Cutting planes from counting electrons and coupling spins: 4 electrons in 4 orbitals of V(CO)₃⁺

V(CO)₃⁺, trigonal planar at the metal. Bond lengths in Å: C6–O7 1.15. We keep 4 electrons in 4 localized ROHF/6-31G orbitals of the triplet, and freeze the other 60. Filled in the mean field: 1 = π(C6–O7). Half filled: 2 = d(V), 3 = d′(V). Empty: 4 = π*(C6–O7).

H = Σ h_pq E_pq + ½ Σ (pq|rs)(E_pq E_rs − δ_qr E_ps), where E_pq = a_p†a_q + b_p†b_q, and a and b annihilate up and down electrons. Our bounds are for this finite model, defined by these rounded integrals, with h_pq = h_qp, (pq|rs) = (qp|rs) = (rs|pq) and all others zero. All energies are in millihartree.
h11 = −1868, h22 = −1490, h33 = −1412, h44 = −1405, h13 = 10, h14 = 37, h34 = −44
(11|11) = 621, (11|22) = 201, (11|33) = 226, (11|44) = 486, (22|22) = 646, (22|33) = 477, (22|44) = 303, (33|33) = 430, (33|44) = 305, (44|44) = 507
(12|12) = 1, (13|13) = 21, (14|14) = 132, (23|23) = 15, (24|24) = 4, (34|34) = 69
(11|13) = −55, (11|14) = −99, (11|34) = 100, (22|13) = 25, (22|14) = 30, (22|34) = −113, (33|13) = 21, (33|14) = 26, (33|34) = −77, (44|13) = −3, (44|14) = 26, (44|34) = 61
(12|23) = 1, (13|14) = 50, (13|34) = −11, (14|34) = −8, (23|24) = −7

How far can a lower bound on the energy E of the lowest triplet be raised by linear inequalities that can be derived by hand, with no new matrix conditions? The variational 2-RDM (two-electron reduced density matrix) lower bound, or bootstrap, is a semidefinite program. Its unknowns are the one- and two-body moments (expectation values), and it minimizes ⟨H⟩ under conditions that the true state meets. The moments that it finds, the minimizer, need not be those of any state. They can be taken real, and averaged over spin rotations and the changes of orbitals' signs that leave H unchanged. For an open shell, averaging over rotations makes the program smaller but the bound weaker. We start with the sum rules ⟨N⟩ = 4, ⟨E_pq N⟩ = 4⟨E_pq⟩ and ⟨S²⟩ = 2, and with ⟨O†O⟩ ≥ 0 for every O that removes two electrons (the P condition), adds two (Q) or moves one (G). At each step we try several further conditions, and keep the cheapest that gains at least half as much as the best.

For orbital 1, say, n1 = E11, m1 = 2 − n1, q1 = n1 − 1, S1 is its spin, and z1, s1 and d1 project on zero, single and double occupation. A configuration lists the number of electrons in each orbital. The upper bound comes from a trial state, here the lowest triplet eigenvector, at −4743.979. Its main configurations, with their weights rounded down, are 2110 97.5%, 0112 1.7%, 0121 0.36%, 1111 0.25%, 2101 0.06%, 1120 0.06%. Numbers are computed in floating point unless they are called proved. Proved bounds are rounded outwards. Unproved energies and gains can be off by 1 in their last digit, as we round them so that they add up. Working uses the printed numbers, an expectation value given without working uses the unrounded moments, and a 0 may be a small number rounded.

Step 1. P, Q and G give −4745.267, which leaves a gap of 1.288. We show a few of the moments, rounded, in units of 10⁻⁴. We mostly pick ones that differ a lot from the trial state's, or that a test below depends on.
moment | meaning | trial state | minimizer
d4 | π*(C6–O7) doubly occupied | 171 | 222
q3n4 | excess electrons in d′(V) times electrons in π*(C6–O7) | 30 | −70
S1·S2 | spin correlation of π(C6–O7) and d(V) | 7 | 106
S2·S4 | spin correlation of d(V) and π*(C6–O7) | 8 | 58
S3·S4 | spin correlation of d′(V) and π*(C6–O7) | −14 | −104
E43 | an electron from d′(V) to π*(C6–O7) | −150 | −7
E43² | a pair from d′(V) to π*(C6–O7) | 3 | −92
Against the trial state, the minimizer changes the terms of H that move no electrons by +6.11. Among the others, it saves most on moving an electron from d′(V) to π*(C6–O7) (−4.56).

To find the numbered tests, we scan thousands of simple inequalities at the minimizer, and pick a few that it breaks, favouring short ones with a large estimated gain.

(1) While d(V) holds one electron, the other orbitals have spin ½ or 3/2, to make 1 in all. Then S2·S = ½(S² + S2² − (S − S2)²) is 1 or −½. So S2·S ≤ s2.
⟨S2·S⟩ = ⟨¾ s2 + S1·S2 + S2·S3 + S2·S4⟩ = ¾(9973) + 106 + 2473 + 58 ≈ 10117
⟨s2 − S2·S⟩ = 9973 − 10117 = −144, which is impossible. The trial state gives 0.

(2) The spin of d′(V) can couple to π*(C6–O7) only while that holds one electron, and S3·S4 is −¾ in a singlet and ¼ in a triplet. So S3·S4 ≥ −¾ s4.
⟨¾ s4 + S3·S4⟩ = ¾(21) + (−104) ≈ −88, which is impossible. The trial state gives 37. Mixing in 88/125 ≈ 70% of the trial state would repair it, so alone it can close at most that much of the gap.

(3) An orbital that is empty or doubly occupied acts as a spin ½ (Anderson's pseudospin), which adding a pair flips. W = ¼[(n3 − 1)(n4 − 1) + (E34² + E43²)] is a product of the pseudospins of d′(V) and π*(C6–O7). It is ¼ or −¾ if neither is singly occupied, and otherwise 0. So W ≥ −¾(1 − s3).
⟨¾(1 − s3) + W⟩ = ⟨¾ − ¼ q3 − ¾ s3 + ¼ q3n4 + ½ E43²⟩ = 7500 − ¼(59) − ¾(9933) + ¼(−70) + ½(−92) = −28, which is impossible. The trial state gives 37. So alone it can close at most 28/65 ≈ 43% of the gap.

A condition's cost is its number of Lagrange multipliers: one for an equation or inequality, and r(r + 1)/2 for each spin block with r rows, which makes 424 for P, Q and G. Its gain is the rise in the bound when we add it and solve again.
condition | cost | gain
(1) alone | 1 | 0.286
(2) alone | 1 | 0.272
(3) alone | 1 | 0.028
(1), (2) and (3) | 3 | 0.382
(1) for every choice of orbitals | 4 | 0.365
(2) for every choice of orbitals | 12 | 0.272
(3) for every choice of orbitals | 12 | 0.028
We keep (1) alone, and the gap falls to 1.002.

Step 2.
moment | meaning | trial state | minimizer
m1q3 | holes in π(C6–O7) times excess electrons in d′(V) | 80 | −4
q2q3 | excess electrons in d(V) times excess electrons in d′(V) | 0 | 15
S1·S2 | spin correlation of π(C6–O7) and d(V) | 7 | 50
S1·S3 | spin correlation of π(C6–O7) and d′(V) | 6 | 65
E43 | an electron from d′(V) to π*(C6–O7) | −150 | −51

(4) X = q3 − q2 takes integer values, so X² ≥ X.
⟨X⟩ = ⟨q3 − q2⟩ = 47 − (−27) = 74
⟨X²⟩ = ⟨2 − s2 − s3 − 2 q2q3⟩ = 20000 − 9973 − 9948 − 2(15) = 49
⟨½X(X − 1)⟩ = ½(49) − ½(74) = −12.5, which is impossible. The trial state gives 6.7. So alone it can close at most 12.5/19.2 ≈ 65% of the gap.

(5) An odd number of electrons in d′(V) leaves a net spin. With Y = q3 and T = 2 S1 − S3, Y + 2Tz is odd, so its square is at least 1, and averaging over rotations gives 3Y² + 4T² ≥ 3.
⟨Y²⟩ = ⟨1 − s3⟩ = 10000 − 9948 = 52
⟨T²⟩ = ⟨3 s1 + ¾ s3 − 4 S1·S3⟩ = 3(34) + ¾(9948) − 4(65) = 7303
⟨3Y² + 4T² − 3⟩ = 3(52) + 4(7303) − 30000 = −632, which is impossible. The trial state gives 285. So alone it can close at most 632/917 ≈ 69% of the gap.

(6) Let F be the part of H on π(C6–O7), d′(V) and π*(C6–O7), with the mean field of electrons outside (1 in orbital 2), which makes h11 = −1667.5, h33 = −942.5, h44 = −1104, h13 = 34.5, h14 = 67 and h34 = −153.5.
Diagonalizing it for each number of electrons and spin that can occur there, and rounding down to eighths, shows that F is at least: (0, 0) 0, (1, ½) −1679.25, (2, 0) −2750.125, (2, 1) −2517.75, (3, ½) −3246.375, (3, 3/2) −2919, (4, 0) −3381, (4, 1) −3254.375, (5, ½) −3036.875, (6, 0) −2246.
With X = n1 + n3 + n4 − 3 and T = S1 + S3 + S4, it follows that F ≥ L = −3328.375 − 357 X + 213 X² + 109 T². This is a subsystem constraint.
As plain numbers, the minimizer has ⟨F⟩ = −3247.58, ⟨X⟩ = 0.0027, ⟨X²⟩ = 0.0027 and ⟨T²⟩ = 0.7534, so ⟨F − L⟩ = −3247.58 + 3328.375 + 357(0.0027) − 213(0.0027) − 109(0.7534) ≈ −0.94, which is impossible. The trial state gives 0.32. So alone it can close at most 0.94/1.26 ≈ 75% of the gap.

condition | cost | gain
(4) alone | 1 | 0.018
(5) alone | 1 | 0.142
(6) alone | 1 | 0.124
(2) alone | 1 | 0.045
(4), (5) and (6) | 3 | 0.219
(4) for every choice of orbitals | 12 | 0.018
(5) for every choice of orbitals | 12 | 0.143
(2) for every choice of orbitals | 12 | 0.045
The last addition has cut the gain of (2) from 0.272 to 0.045. We keep (5) alone, and the gap falls to 0.860.

Step 3.
moment | meaning | trial state | minimizer
z1 | π(C6–O7) empty | 208 | 219
q3n4 | excess electrons in d′(V) times electrons in π*(C6–O7) | 30 | −53
S1·S2 | spin correlation of π(C6–O7) and d(V) | 7 | 41
S1·S3 | spin correlation of π(C6–O7) and d′(V) | 6 | 30
E43 | an electron from d′(V) to π*(C6–O7) | −150 | −56

(7) While π(C6–O7) holds one electron, the other orbitals have spin ½ or 3/2, to make 1 in all. Then S1·S = ½(S² + S1² − (S − S1)²) is 1 or −½. So S1·S ≤ s1.
⟨S1·S⟩ = ⟨¾ s1 + S1·S2 + S1·S3 + S1·S4⟩ = ¾(40) + 41 + 30 + (−8) = 93
⟨s1 − S1·S⟩ = 40 − 93 = −53, which is impossible. The trial state gives 6.

(8) W = S1·S4 − 3 S1·S3 vanishes unless π(C6–O7) has an unpaired electron. If only orbital 4 has one too, W ≥ −¾, and if only 3 has, W ≥ −¾. If both have, W is −½ in the quartet and ½ ± ½√13 in the doublets. So, rounding down, W ≥ −(11/8) s1.
⟨(11/8) s1 + S1·S4 − 3 S1·S3⟩ = (11/8)(40) + (−8) − 3(30) = −43, which is impossible. The trial state gives 14.5. So alone it can close at most 43/57.5 ≈ 75% of the gap.

(9) An odd number of electrons in π(C6–O7), d′(V) and π*(C6–O7) leaves a net spin. With Y = m1 − q3 − n4 and T = S1 − S3 − S4, Y + 2Tz is odd, so 3Y² + 4T² ≥ 3.
⟨Y²⟩ = ⟨1 + m1 + n4 + 2 z1 − s3 + 2 d4 − 2 m1q3 − 2 m1n4 + 2 q3n4⟩ = 10000 + 478 + 455 + 2(219) − 9948 + 2(211) − 2(11) − 2(847) + 2(−53) = 23
⟨T²⟩ = ⟨¾ s1 + ¾ s3 + ¾ s4 − 2 S1·S3 − 2 S1·S4 + 2 S3·S4⟩ = ¾(40) + ¾(9948) + ¾(33) − 2(30) − 2(−8) + 2(−15) ≈ 7442
⟨3Y² + 4T² − 3⟩ = 3(23) + 4(7442) − 30000 = −163, which is impossible. The trial state gives 75. So alone it can close at most 163/238 ≈ 68% of the gap.

A triangle inequality says that the probabilities of an occupation pattern on three spin orbitals and of its opposite have a nonnegative sum.
condition | cost | gain
(7) alone | 1 | 0.011
(8) alone | 1 | 0.081
(9) alone | 1 | 0.028
(6) alone | 1 | 0.077
(2) alone | 1 | 0.000
(7) for every choice of orbitals | 4 | 0.011
(9) for every choice of orbitals | 12 | 0.038
(8) for every choice of orbitals | 24 | 0.083
all triangle inequalities | 112 | 0.089
We keep (8) alone, and the gap falls to 0.779.

Step 4.
moment | meaning | trial state | minimizer
q2 | excess electrons in d(V) | 0 | −19
q3n4 | excess electrons in d′(V) times electrons in π*(C6–O7) | 30 | −37
S1·S2 | spin correlation of π(C6–O7) and d(V) | 7 | 36
S1·S3 | spin correlation of π(C6–O7) and d′(V) | 6 | 14
E43 | an electron from d′(V) to π*(C6–O7) | −150 | −68
Against the trial state, the minimizer changes the terms of H that move no electrons by +2.34. Among the others, it saves most on moving an electron from d′(V) to π*(C6–O7) (−1.38), then a pair from π(C6–O7) to π*(C6–O7) (−1.11), then an electron from π(C6–O7) to π*(C6–O7) (−0.70).

(10) W = ¼[(n2 − 1)(n4 − 1) − (E24² + E42²)] is a product of the pseudospins of d(V) and π*(C6–O7). It is ¼ or −¾ if neither is singly occupied, and otherwise 0. So W ≤ ¼(1 − s2).
⟨¼(1 − s2) − W⟩ = ⟨¼ + ¼ q2 − ¼ s2 − ¼ q2n4 + ½ E42²⟩ = 2500 + ¼(−19) − ¼(9981) − ¼(15) + ½(−1) = −4.25, which is impossible. The trial state gives 0.

(11) Let T = S2 + S3, the spin of d(V) and d′(V), and R = S − T. They must couple to spin 1, so T·S = ½(S² + T² − R²) is 0 if T² = 0, and otherwise has these ranges: T² = ¾, −½ to 1; T² = 2, −1 to 2. So 2 + 4 T² − 5 T·S ≥ 0.
⟨T²⟩ = ⟨¾ s2 + ¾ s3 + 2 S2·S3⟩ = ¾(9981) + ¾(9951) + 2(2466) = 19881
⟨T·R⟩ = ⟨S1·S2 + S2·S4 + S1·S3 + S3·S4⟩ = 36 + (−7) + 14 + (−5) = 38
With T·S = T² + T·R, ⟨2 + 4 T² − 5 T·S⟩ = ⟨2 − T² − 5 T·R⟩ = 20000 − 19881 − 5(38) = −71, which is impossible. The trial state gives 34. So alone it can close at most 71/105 ≈ 68% of the gap.

(12) The spin of d′(V) can couple to π(C6–O7) only while that holds one electron. So S1·S3 ≤ ¼ s1.
⟨¼ s1 − S1·S3⟩ = ¼(36) − 14 = −5, which is impossible. The trial state gives 1.8. So alone it can close at most 5/6.8 ≈ 74% of the gap.

condition | cost | gain
(10) alone | 1 | 0.002
(11) alone | 1 | 0.030
(12) alone | 1 | 0.035
(6) alone | 1 | 0.060
(11) for every choice of orbitals | 6 | 0.031
(10) for every choice of orbitals | 12 | 0.002
(12) for every choice of orbitals | 12 | 0.039
all triangle inequalities | 112 | 0.018
We keep (6) alone, and the gap falls to 0.719.

Step 5.
moment | meaning | trial state | minimizer
q2n4 | excess electrons in d(V) times electrons in π*(C6–O7) | 0 | −60
S1·S2 | spin correlation of π(C6–O7) and d(V) | 7 | 38
S2·S4 | spin correlation of d(V) and π*(C6–O7) | 8 | −12
E41² | a pair from π(C6–O7) to π*(C6–O7) | −2580 | −2677
E43² | a pair from d′(V) to π*(C6–O7) | 3 | −56

(13) An odd number of electrons in π*(C6–O7) leaves a net spin. With Y = 2 q2 + n4 − 1 and T = 2 S1 + S4, Y + 2Tz is odd, so 3Y² + 4T² ≥ 3.
⟨Y²⟩ = ⟨5 − 4 q2 − n4 − 4 s2 + 2 d4 + 4 q2n4⟩ = 50000 − 4(−9) − 453 − 4(9990) + 2(210) + 4(−60) = 9803
⟨T²⟩ = ⟨3 s1 + ¾ s4 + 4 S1·S4⟩ = 3(36) + ¾(33) + 4(−6) ≈ 109
⟨3Y² + 4T² − 3⟩ = 3(9803) + 4(109) − 30000 = −155, which is impossible. The trial state gives 210. So alone it can close at most 155/365 ≈ 42% of the gap.

(14) W = ¼[(n3 − 1)(n4 − 1) − (E34² + E43²)] is a product of the pseudospins of d′(V) and π*(C6–O7). It is ¼ or −¾ if neither is singly occupied, and otherwise 0. So W ≤ ¼(1 − s3).
⟨¼(1 − s3) − W⟩ = ⟨¼ + ¼ q3 − ¼ s3 − ¼ q3n4 + ½ E43²⟩ = 2500 + ¼(33) − ¼(9948) − ¼(41) + ½(−56) = −17, which is impossible. The trial state gives 15.6. So alone it can close at most 17/32.6 ≈ 52% of the gap.

condition | cost | gain
(13) alone | 1 | 0.012
(14) alone | 1 | 0.098
(12) alone | 1 | 0.028
(14) for every choice of orbitals | 12 | 0.098
(12) for every choice of orbitals | 12 | 0.032
(13) for every choice of orbitals | 24 | 0.012
all triangle inequalities | 112 | 0.075
The last addition has raised the gain of all triangle inequalities from 0.018 to 0.075. We keep (14) alone, and the gap falls to 0.621.

Erdahl's T1 condition is ⟨O†O + OO†⟩ ≥ 0 for any sum O of products of three annihilators. The three-body terms cancel. T2 is like T1, but for products of a creator followed by two annihilators. T2′ extends T2 by letting each of its two squares add its own single annihilators, on any of the same orbitals, to O.
These five additions cost 5, and close 52% of the gap. Leaving out each addition in turn would lose 0.667, 0.000, 0.058, 0.158 and 0.098. So (5) could now be dropped. For comparison, P, Q and G would leave 0.003 with all of T1 at a cost of 220, or 0.000 with all of T2′ at a cost of 2928. On top of all of T2′, our inequalities would add next to nothing.

For the member of the multiplet with Sz = S, which S₊ annihilates, instead of the average over rotations, P, Q and G alone would cost 1156 and leave an energy gap of 0.000.

For the conditions that we kept, the Lagrange multipliers write H as a constant plus terms with nonnegative expectation values (a sum-of-squares certificate, too long to print). Rounding them and the trial state, checking in exact arithmetic and rounding the result outwards proves −4744.601 ≤ E ≤ −4743.978.
Evaluating the certificate in the trial state shows where the remaining gap is, rounded so as to add up: 0.008 in P, 0.049 in Q, 0.292 in G, 0.020 in (8), 0.127 in (6) and 0.125 in (14). The other conditions have under 0.001 each.